Exactly solvable pieces for the spin-3/2 Heisenberg model on the maple-leaf lattice, J = (1, 1, 1/2)

Spins 3/2 sit on the infinite maple-leaf lattice (3⁴.6). Its 2D cell has six sites (A1 to A6), and A4(0,−1) is A4 shifted by (0,−1) cells. Each cell's 15 bonds form three symmetry classes:
class 1, J₁ = 1: A1–A2, A1–A5, A2–A5, A3–A4, A3–A6, A4–A6 (making triangles)
class 2, J₂ = 1: A1–A4(0,−1), A2–A6, A3–A5(−1,0) (making dimers)
class 3, J₃ = 1/2: A1–A3(1,0), A1–A6(0,−1), A2–A3, A2–A4(0,−1), A4–A5(−1,0), A5–A6 (making hexagons)
H = Σ J Sᵢ·Sⱼ counts each bond once, with ħ = 1. Bound the ground-state energy per site, e.

Decimal bounds are rounded outwards (lower ones down, upper ones up). Gaps and percentages come from the printed numbers.

Let cₖ be the mean of ⟨S·S⟩ over class k. The classes have 1, 1/2 and 1 bonds per site, so e = c₁ + (1/2)c₂ + (1/2)c₃. An operator inequality on a small piece, averaged over its symmetry copies, constrains c₁, c₂ and c₃ in any state. Minimizing e under such constraints gives a lower bound. A piece's sites are numbered as listed, and a sum of spins shares its letter with its quantum number.

Single bonds allow −15/4 ≤ c₁, c₂, c₃ ≤ 9/4, so e ≥ −15/2, with the optimum c = (−15/4, −15/4, −15/4).

Stars.
(a) On the four-arm star {A1, A2, A5, A3(1,0), A4(0,−1)}, K = S₂+S₃+S₄+S₅ and T = S₁+K give S₁·K = (1/2)T(T+1) − (1/2)K(K+1) − 15/8, with minimum −21/2 at (K, T) = (6, 9/2) (next −9 at (5, 7/2), then −15/2 at (4, 5/2)). Its bonds 1–2, 1–3 (class 1), 1–5 (class 2) and 1–4 (class 3) give 2c₁ + c₂ + c₃ ≥ −21/2, which the last optimum's −15 violates.
By (a), e = (1/2)(2c₁ + c₂ + c₃) ≥ −21/4, now at c = (−9/4, −15/4, −9/4).

Simplices.
(b) On the triangle {A1, A5, A3(1,0)}, T = S₁+S₂+S₃ gives S₁·S₂ + S₁·S₃ + S₂·S₃ = (1/2)T(T+1) − 45/8, with minimum −21/4 at T = 1/2 (next −15/4 at 3/2, then −5/4 at 5/2). Its bonds 1–2 (class 1), 2–3 (class 2) and 1–3 (class 3) give c₁ + c₂ + c₃ ≥ −21/4, which the last optimum's −33/4 violates.
(c) The triangle {A1, A2, A5} has the levels of (b). Its three bonds of class 1 give 3c₁ ≥ −21/4, which the last optimum's −27/4 violates.
By (b) and (c), e = (1/2)(c₁ + c₂ + c₃) + (1/6)(3c₁) ≥ −21/8 − 7/8 = −7/2, now at c = (−7/4, −1/2, −3).

Complete multipartite pieces gain nothing, as c = (−7/4, −1/2, −3) still satisfies both inequalities kept for these pieces: 2c₁ + c₂ + c₃ ≥ −12, from equal weights on the square {A1, A2, A5, A4(0,−1)} (opposite corners first); and 2c₁ + 2c₃ ≥ −12, from equal weights on the square {A1, A4(1,0), A5, A3(1,0)} (opposite corners first).

Pieces with weighted inner bonds.
(d) On the bow tie {A1, A2, A5, A4(0,−1), A6(0,−1)}, K = S₂+S₃, L = S₄+S₅, M = K+L and T = S₁+M give 4S₁·M + 3S₄·S₅ + 3S₂·S₃ = 2T(T+1) − 2M(M+1) + (3/2)L(L+1) + (3/2)K(K+1) − 30, with minimum −69/2 at (K, L, M, T) = (1, 1, 2, 1/2), (1, 2, 3, 3/2) and (2, 2, 4, 5/2) (next −63/2), up to swapping like groups of sites. Its bonds 1–2, 1–3, 2–3, 4–5 (class 1), 1–4 (class 2) and 1–5 (class 3), counted with their weights, give 14c₁ + 4c₂ + 4c₃ ≥ −69/2, which the last optimum's −77/2 violates.
(e) The bow tie {A1, A2, A4(0,−1), A5, A3(1,0)} has the levels of (d). Its bonds 1–2, 1–4 (class 1), 1–3, 4–5 (class 2) and 1–5, 2–3 (class 3), counted with their weights, give 8c₁ + 7c₂ + 7c₃ ≥ −69/2, which the last optimum's −77/2 violates.
By (d) and (e), e = (1/22)(14c₁ + 4c₂ + 4c₃) + (1/22)(8c₁ + 7c₂ + 7c₃) ≥ −69/44 − 69/44 = −69/22, now at c = (−69/44, −69/44, −69/44).

Trial states give upper bounds.
Point the spins in a plane, with A1 at 0°, A2 at 120°, A3 at 240°, A4 at 120°, A5 at 240°, A6 at 0°, and turn them by 240° and 240° per cell along the two axes. Then c₁ = (9/4)cos 120°, c₂ = (9/4)cos 120° and c₃ = (9/4)cos 120°, so e ≤ −9/4 = −2.25.
Put A4, A5 and A6 down and A1, A2 and A3 up in every cell. Then 4 of 6, 3 of 3 and 2 of 6 bonds are antiparallel, so c = (−3/4, −9/4, 3/4) and e ≤ −3/2 = −1.5.
On each antiparallel bond of class 1 or 2, with i up and j down, now apply exp(−2iθ SˣᵢSʸⱼ), and write s = sin θ, u = cos θ. These gates commute, and a partner of spin S shortens a site's mean spin by u^(2S). Summing 2S over a site's partners gives m = 6 (A1, A2, A4, A6) and 9 (A3, A5). With g = uᵐ⁻¹, a gated bond's ⟨S·S⟩ is multiplied by gᵢgⱼ + s(gᵢ + gⱼ), and any other's by u^(2S) for each partner that its ends don't share:
  c₁ = (3/4)u⁶ − (3/2)u¹³ − (3/2)su⁵ − (3/2)su⁸
  c₂ = −(3/2)u¹⁰ − (3/4)u¹⁶ − 3su⁵ − (3/2)su⁸
  c₃ = (3/2)u⁹ − (3/4)u¹²
At s = 0.18, c ≈ (−1.0168, −2.5825, 0.6779) and e ≤ −1.9691.
Or isolate the bonds {A1, A5}, {A2, A6} and {A3, A4}, repeated in every cell. Rotation-averaged ground states make all other bonds vanish. So e ≤ (−3 × 15/4)/6 = −15/8 = −1.875.

Each row keeps the pieces above it, except in the last column. Gaps run from the exact fractions above to the −9/4 of the coplanar state, relative to its magnitude.
pieces added | inequalities kept for these pieces (the strongest for each left side) | e ≥ | gap | e ≥ from these and single bonds
single bonds | 6 | −7.5000 | 233% | −7.5000
stars | 13 | −5.2500 | 133% | −5.2500
simplices | 2 | −3.5000 | 56% | −3.5000
complete multipartite pieces | 2 | −3.5000 | 56% | −6.0000
pieces with weighted inner bonds | 202 | −3.1364 | 39% | −3.1364
The last column also rests on:
  for complete multipartite pieces, e = (1/2)(2c₁ + c₂ + c₃) ≥ −6
Of the inequalities kept in all rows together, 212 aren't printed above, as no bound in the table needs them.

So −3.1364 ≤ e ≤ −2.2500. The coplanar state, with c = (−9/8, −9/8, −9/8), leaves slack 39/4 in (d) and 39/4 in (e). Multiplied by 1/22 and 1/22, that is 50% and 50% of the gap of 39/44. With e ≤ −9/4, single bonds and the lettered inequalities force −1.750 ≤ c₁ ≤ 0.500.